The ground-state spin of Cr₁₃ as a ring of 13 with third-neighbour bonds

All 13 sites are Cr³⁺ (s = 3/2). H = Σ J Sᵢ·Sⱼ over 26 bonds (model values, cm⁻¹):
J = 10 on 1–4, 1–11, 2–5, 2–12, 3–6, 3–13, 4–7, 5–8, 6–9, 7–10, 8–11, 9–12, 10–13
J = 8 on 1–2, 1–13, 2–3, 3–4, 4–5, 5–6, 6–7, 7–8, 8–9, 9–10, 10–11, 11–12, 12–13
Without diagonalizing, which total spin from 1/2 to 39/2 has the least energy E(S)? M is the total Sᶻ.

Bounds are rounded outwards (lower ones down, upper ones up). Differences and the percentage come from the printed bounds.

Lieb–Mattis fails on the loop 1–2–5–8–11–1, with its 5 antiferromagnetic bonds. A best collinear state turns 2, 4, 6, 8, 10, 12 down and frustrates 1–11, 1–13, 2–12, 3–13, for an energy −526.5 + 2×85.5 = −355.5 and |M| = 3/2.

S(A) sums the spins on the sites A, and a ⊗ b → c gives the sizes of two spins and of their sum. In a coupled state Sᵢ acts as gᵢS(A) (projection theorem), with g = 1 at first. Joining A to B adds the energy K times the product S(A)·S(B), where K = Σ J gᵢgⱼ over the bonds between them:
  Align S(1,3,12) to 9/2: g = 1/3.
  Align S(5,7) to 3: g = 1/2.
  Align S(8,10) to 3: g = 1/2.
  Align S(11,13) to 3: g = 1/2.
  S₄ with S(5,7), 3/2 ⊗ 3 → 3/2: product (3.75 − 3.75 − 12)/2 = −6, K = 8×(1/2) + 10×(1/2) = 9, energy −54; g scales by (3.75 − 6)/3.75 = −3/5 and 8/5.
  S(4,5,7) with S₉, 3/2 ⊗ 3/2 → 3: product (12 − 3.75 − 3.75)/2 = 2.25, K = 0, energy 0; g scales by 1/2 and 1/2.
  S(1,3,12) with S₂, 9/2 ⊗ 3/2 → 3: product (12 − 24.75 − 3.75)/2 = −8.25, K = 2×8×(1/3) + 10×(1/3) = 26/3, energy −71.5; g scales by (24.75 − 8.25)/12 = 11/8 and −3/8.
  S(4,5,7,9) with S₆, 3 ⊗ 3/2 → 3/2: product (3.75 − 12 − 3.75)/2 = −6, K = 2×8×(2/5) + 10×(1/2) = 11.4, energy −68.4; g scales by (12 − 6)/3.75 = 8/5 and −3/5.
  S(4,5,6,7,9) with S(8,10), 3/2 ⊗ 3 → 3/2: product (3.75 − 3.75 − 12)/2 = −6, K = 2×10×(1/2)×(16/25) + 8×(1/2)×(16/25) + 2×8×(1/2)×(4/5) = 15.36, energy −92.16; g scales by (3.75 − 6)/3.75 = −3/5 and 8/5.
  S(1,2,3,12) with S(4…10), 3 ⊗ 3/2 → 9/2: product (24.75 − 12 − 3.75)/2 = 4.5, K = 10×(36/125)×(11/24) + 10×(−48/125)×(−3/8) + 8×(36/125)×(11/24) + 10×(9/25)×(11/24) + 10×(−12/25)×(11/24) = 3.266, energy 14.697; g scales by (12 + 4.5)/24.75 = 2/3 and 1/3.
  S(1…10,12) with S(11,13), 9/2 ⊗ 3 → 3/2: product (3.75 − 24.75 − 12)/2 = −16.5, K = 2×10×(11/36)×(1/2) + 3×8×(11/36)×(1/2) + 2×10×(4/15)×(1/2) + 8×(4/15)×(1/2) = 941/90, energy −10351/60.
So min E ≤ −54 − 71.5 − 68.4 − 92.16 + 14.697 − 10351/60 < −443.87, with S = 3/2. A matrix-product state certifies E(1/2) ≤ −522.94. Any sector with a lower bound above that is out.

Split H − 56M into solvable pieces and their symmetry images, whose minima add up to a lower bound. M′ is a piece's own M:
  2 S₁·S₄ − 4M′ is least at 3/2 ⊗ 3/2 → 1: 2×(−2.75) − 4×1 = −9.5 [13 images]
  4 S(1,3)·S(4,13) − 12M′ is least at 3 ⊗ 3 → 2: 4×(−9) − 12×2 = −60 [13 images]
Bonds in several pieces get their full J: 2×4 = 8 on 1–2; 2×4 + 2 = 10 on 1–4 (and bonds equivalent by symmetry). The pieces' fields total 4×12 + 2×4 = 56 on every site. The sum is −13×9.5 − 13×60 = −903.5, so at M = S, E(S) ≥ −903.5 + 56S. That reaches −522.94 at S ≈ 6.80, and excludes S ≥ 15/2.

A moment bound minimizes ⟨H⟩ requiring only ⟨O†O⟩ ≥ 0 for spin polynomials O of a given degree (at degree 3, scalars and vectors on connected sites), and that S² acts as S(S+1) in the moments used. Optimality adds two facts about a sector's lowest state: ⟨[H, Sᵢ·Sⱼ×Sₖ]⟩ = 0, and ⟨[O, [H, O]]⟩ ≥ 0 for O = Σ c Sᵢ·Sⱼ. Certified bounds on E(S) (costs are for S = 1/2), with a dash where one wasn't run:
S | multiplets | degree 1 (6 moments, <0.1 s) ≥ | degree 2 (153, 0.3 s) ≥ | + optimality (153, 0.5 s) ≥ | + degree 3 (1379, 10 s) ≥ | trial ≤
1/2 | 369,512 | −741.65 | −532.83 | −530.34 | −524.29 | −522.94
3/2 | 679,172 | −733.98 | −525.36 | −522.78 | −517.08 | −513.18
5/2 | 884,520 | −721.19 | −512.56 | – | – | –
7/2 | 966,602 | −703.29 | −494.46 | – | – | –
9/2 | 933,712 | −680.26 | −471.00 | – | – | –
11/2 | 815,112 | −652.13 | −442.14 | – | – | –
13/2 | 649,936 | −618.87 | −407.84 | – | – | –
The spins not listed are already excluded.

Degree 1 removes none; degree 2 removes S = 5/2 to 13/2; optimality removes S = 3/2. E(1/2) is enclosed to 1.35 cm⁻¹ (0.26% of 522.94). So the ground state has S = 1/2, and not the collinear 3/2. The lowest level of another spin lies between −517.08 + 522.94 = 5.86 and −513.18 + 524.29 = 11.11 cm⁻¹ higher.

Uncertified, symmetrized ⟨Sᵢ·Sⱼ⟩ at S = 1/2 in the last relaxation (trial state in brackets), for one bond of each symmetry class: −2.52 (−2.52) on 1–2, −2.02 (−2.01) on 1–4.